Five pairs in 10 random-matrix levels, with a coupling of finite range in energy

A grain has 10 twofold levels at ε₁, …, ε₁₀ = 0, 1.1, 2, 2.8, 4, 4.8, 5.6, 6, 7, 9. With b_i† creating a pair in level i and n_i = b_i†b_i = 0 or 1, H = Σ 2ε_i n_i − Σ G_ij b_i†b_j, where G_ij = 0.6 for |i − j| ≤ 4 and 0 beyond. Bound the lowest energy E of 10 electrons that are all paired (252 states).

Bounds are rounded outwards (lower ones down, upper ones up). Gaps come from the printed numbers.

The best single filling of five levels gives E ≤ 19.8 − 3 = 16.8. Second-order perturbation theory lowers that by 0.6²/1.6 + 0.6²/3.2 + 0.6²/4 + 0.6²/4 + … (10 terms) ≈ 0.861, to 15.939, which the bounds below show to be over E. ⟨H⟩ is linear in the positive matrix P_ij = ⟨b_i†b_j⟩ of trace 5, and a single pair's energies are ≥ −1.14, 1.42, 3.34, 5.03, …, so E ≥ 5·(−1.14) = −5.70. Yang's cap of 5·6/10 = 3 on P's eigenvalues gives E ≥ 3·(−1.14) + 2·1.42 ≥ −0.58.

Projected BCS gives E ≤ 15.174 and diagonalization gives E ≤ 15.130, a gain of 1.67 on the single filling, and gaps are shares of that. Minimizing ⟨H⟩ under more and more conditions that every state obeys (⪰ 0 marks a Gram matrix) gives lower bounds:
(1) P ⪰ 0, ⟨n_i⟩ ≤ 1 and Σ⟨n_i⟩ = 5 (55 moments, 20 ms): E ≥ 2.441, gap 760%. This optimum has |P(1,2)| = 1.00, above √((1 − ⟨n₁⟩)(1 − ⟨n₂⟩)) = √((1 − 1.00)(1 − 1.00)), which (2) forbids.
(2) Holes, ⟨b_i b_j†⟩ ⪰ 0 (55 moments, 20 ms): E ≥ 14.160, gap 58%.
(3) Positive density matrices for all 45 sets of two levels (100 moments, 0.1 s): E ≥ 14.160, no gain to these digits.
(4) ⟨n_i n_j⟩ ⪰ 0 and Σ_j ⟨n_i n_j⟩ = 5⟨n_i⟩ (100 moments, 0.1 s): E ≥ 15.036, gap 5.6%.
(5) The 20 matrices ⟨m b_i†b_j + (1 − m) b_j b_i†⟩ ⪰ 0, with m = n_k or 1 − n_k and i, j ≠ k (100 moments, 0.1 s): E ≥ 15.036, no gain to these digits.
(6) Both halves of (5) separately, with Σ_(k≠i,j) ⟨n_k b_i†b_j⟩ = 4 P_ij for i ≠ j (460 moments, 0.3 s): E ≥ 15.061, gap 4.1%.
At (5), dropping (2) gives 14.999, (3) gives 14.334 and (4) gives 14.794.

Some of the moments at some of these optima (uncertified), beside the trial states':
optimum | (1) | (2) | (4) | (6) | projected BCS | diagonalization
⟨n₁⟩ | 1.00 | 0.98 | 0.99 | 0.99 | 0.99 | 0.99
⟨n₂⟩ | 1.00 | 0.93 | 0.97 | 0.97 | 0.98 | 0.98
⟨n₃⟩ | 1.00 | 0.79 | 0.93 | 0.93 | 0.94 | 0.94
⟨n₄⟩ | 1.00 | 0.55 | 0.87 | 0.87 | 0.88 | 0.88
⟨n₅⟩ | 0.61 | 0.51 | 0.66 | 0.66 | 0.64 | 0.65
⟨n₆⟩ | 0.24 | 0.49 | 0.29 | 0.29 | 0.30 | 0.29
⟨n₇⟩ | 0.09 | 0.42 | 0.14 | 0.14 | 0.14 | 0.14
⟨n₈⟩ | 0.04 | 0.24 | 0.10 | 0.09 | 0.09 | 0.09
⟨n₉⟩ | 0.01 | 0.08 | 0.04 | 0.04 | 0.03 | 0.03
⟨n₁₀⟩ | 0.002 | 0.02 | 0.01 | 0.01 | 0.01 | 0.01
P(5,1) | 0.78 | 0.11 | 0.05 | 0.05 | 0.04 | 0.05
P(5,4) | 0.78 | 0.47 | 0.15 | 0.16 | 0.19 | 0.18
P(5,6) | 0.38 | 0.50 | 0.34 | 0.34 | 0.33 | 0.33
P(5,7) | 0.24 | 0.46 | 0.24 | 0.24 | 0.24 | 0.24
P(5,10) | 0.04 | 0.09 | 0.06 | 0.06 | 0.05 | 0.05
P's top eigenvalue | 5.00 | 2.64 | 1.56 | 1.56 | 1.54 | 1.53

In all, E is 15.061 to 15.130, with the lower bound from step (6), whose own certificate isn't printed. Other sectors are bounded by separate runs of step (6) and of the trial states. A single electron added to level 6 blocks it and brings ε = 4.8, for an energy of 20.913 to 20.933, while 5 pairs have 15.061 to 15.130 and 6 have 23.934 to 24.002. The first minus the mean of the other two, an odd–even difference, is 1.347 to 1.436, so an unpaired electron in this level costs energy.